Cluster expansion of a lattice gas on the square-kagome lattice: how to share the energy among clusters

The infinite square-kagome lattice has sites (−1,−1), (1,−1), (−1,1), (1,1) of type A and (3,0), (0,3) of type B, repeated with periods (6,0) and (0,6), with metric R² = x² + y². Each site has an occupation n = 0 or 1, and H = Σ V nᵢnⱼ + Σ W nᵢnⱼnₖ − Σ μ nᵢ, counting each pair once, with couplings labelled by symmetry class. W acts on every image of the triangle (1,−1), (3,0), (1,1) (2/3 per site).

class | R² | example | pairs per site
1 | 4 | (−1,1) to (1,1), A–A | 2/3
2 | 5 | (1,1) to (3,0), A–B | 4/3

Bound the ground-state energy per site, E₀, for (V₁, V₂, W, μ) = (6, 6, 3, 10) and (8, 8, 1, 21).

With spatial averages θ = ⟨n⟩, P = ⟨nᵢnⱼ⟩ and T = ⟨nᵢnⱼnₖ⟩, the energy per site is E = (2/3)V₁P₁ + (4/3)V₂P₂ + (2/3)WT − (2/3)μθ_A − (1/3)μθ_B. If a cluster's energy ε averages to E over its symmetry images, then E₀ ≥ min ε. Equal shares divide each coefficient by the number of such terms in the cluster. Optimized shares, from a linear program, move weight between terms that are congruent under the lattice's symmetries. Consistent marginals also allow differences of congruent products that are not in H, which average to zero too. Every bound is checked exactly on all states. The clusters need not be nested, and a site's letter also stands for its value.

sites | cluster | terms in θ_A, θ_B, P₁, P₂, T | states up to symmetry
5 | a (1,−1), b (5,−1), c (3,0), d (1,1), e (5,1) | 4, 1, 2, 4, 2 | 14
6 | a (−1,−1), b (1,−1), c (−3,0), d (3,0), e (−1,1), f (1,1) | 4, 2, 4, 4, 2 | 24
8 | a (0,−3), b (−1,−1), c (1,−1), d (−3,0), e (3,0), f (−1,1), g (1,1), k (0,3) | 4, 4, 4, 8, 4 | 51
9 | a (0,−3), b (−1,−1), c (1,−1), d (5,−1), e (3,0), f (−1,1), g (1,1), k (5,1), l (0,3) | 6, 3, 5, 8, 4 | 272
11 | a (−1,−1), b (1,−1), c (5,−1), d (7,−1), e (−3,0), f (3,0), g (9,0), k (−1,1), l (1,1), m (5,1), o (7,1) | 8, 3, 8, 8, 4 | 576

The 5-site cluster can be checked by hand. The table below lists its states up to symmetry, with their sums of the terms in θ_A, θ_B, P₁, P₂, T, and their energies.
For (6, 6, 3, 10), equal shares for (θ_A, θ_B, P₁, P₂, T) are (−5/3, −10/3, 2, 2, 1), which gives ε₁ ≥ −10/3.
For (8, 8, 1, 21), equal shares are (−7/2, −7, 8/3, 8/3, 1/3), which gives ε₂ ≥ −26/3.

abcde | sums of its terms | 3ε₁ | 6ε₂
00000 | 0, 0, 0, 0, 0 | 0 | 0
00001 | 1, 0, 0, 0, 0 | −5 | −21
00011 | 2, 0, 0, 0, 0 | −10 | −42
00100 | 0, 1, 0, 0, 0 | −10 | −42
00101 | 1, 1, 0, 1, 0 | −9 | −47
00111 | 2, 1, 0, 2, 0 | −8 | −52
01001 | 2, 0, 1, 0, 0 | −4 | −26
01010 | 2, 0, 0, 0, 0 | −10 | −42
01011 | 3, 0, 1, 0, 0 | −9 | −47
01101 | 2, 1, 1, 2, 1 | 1 | −34
01110 | 2, 1, 0, 2, 0 | −8 | −52
01111 | 3, 1, 1, 3, 1 | 2 | −39
11011 | 4, 0, 2, 0, 0 | −8 | −52
11111 | 4, 1, 2, 4, 2 | 12 | −26

For (6, 6, 3, 10), take vacancies on type A and particles on type B. Its moments (θ_A, θ_B, P₁, P₂, T) are (0, 1, 0, 0, 0), so E₀ ≤ −10/3. The table gives a lowest state of each cluster under equal shares, and its lower bounds. Gaps, in brackets, are relative to the ordering energy (a uniformly random configuration’s energy minus this one’s), −7/4 + 10/3 = 19/12. Consistent marginals gain nothing over optimized shares on these clusters. An entry “same” repeats the bound to its left.

sites | lowest state | equal | optimized
5 | 00011 | −10/3 | same
6 | 011001 | −4 (42%) | −10/3
8 | 00100100 | −10/3 | same
9 | 011100011 | −178/45 (39%) | −10/3
11 | 01101010110 | −41/9 (77%) | −10/3

So E₀ = −10/3. On 6 sites equal shares pick 011001, which, averaged over the cluster's symmetries, gives ⟨ae⟩ = 1/2 but ⟨ab⟩ = 0, although these are congruent.

For (8, 8, 1, 21), take vacancies only where x − y ≡ 1, 2 mod 3 (6-site cell). Its moments are (1/2, 1, 0, 1/2, 0), so E₀ ≤ −26/3. Gaps, in brackets, are relative to the ordering energy, −77/12 + 26/3 = 9/4. Consistent marginals gain nothing over optimized shares on these clusters.

sites | lowest state | equal | optimized
5 | 00111 | −26/3 | same
6 | 011001 | −55/6 (22%) | −26/3
8 | 01100110 | −26/3 | same
9 | 101101011 | −154/15 (71%) | −26/3
11 | 01101010110 | −31/3 (74%) | −26/3

So E₀ = −26/3.

The linear programs for the two largest clusters took 0.08 s on 9 sites and 0.1 s on 11 sites.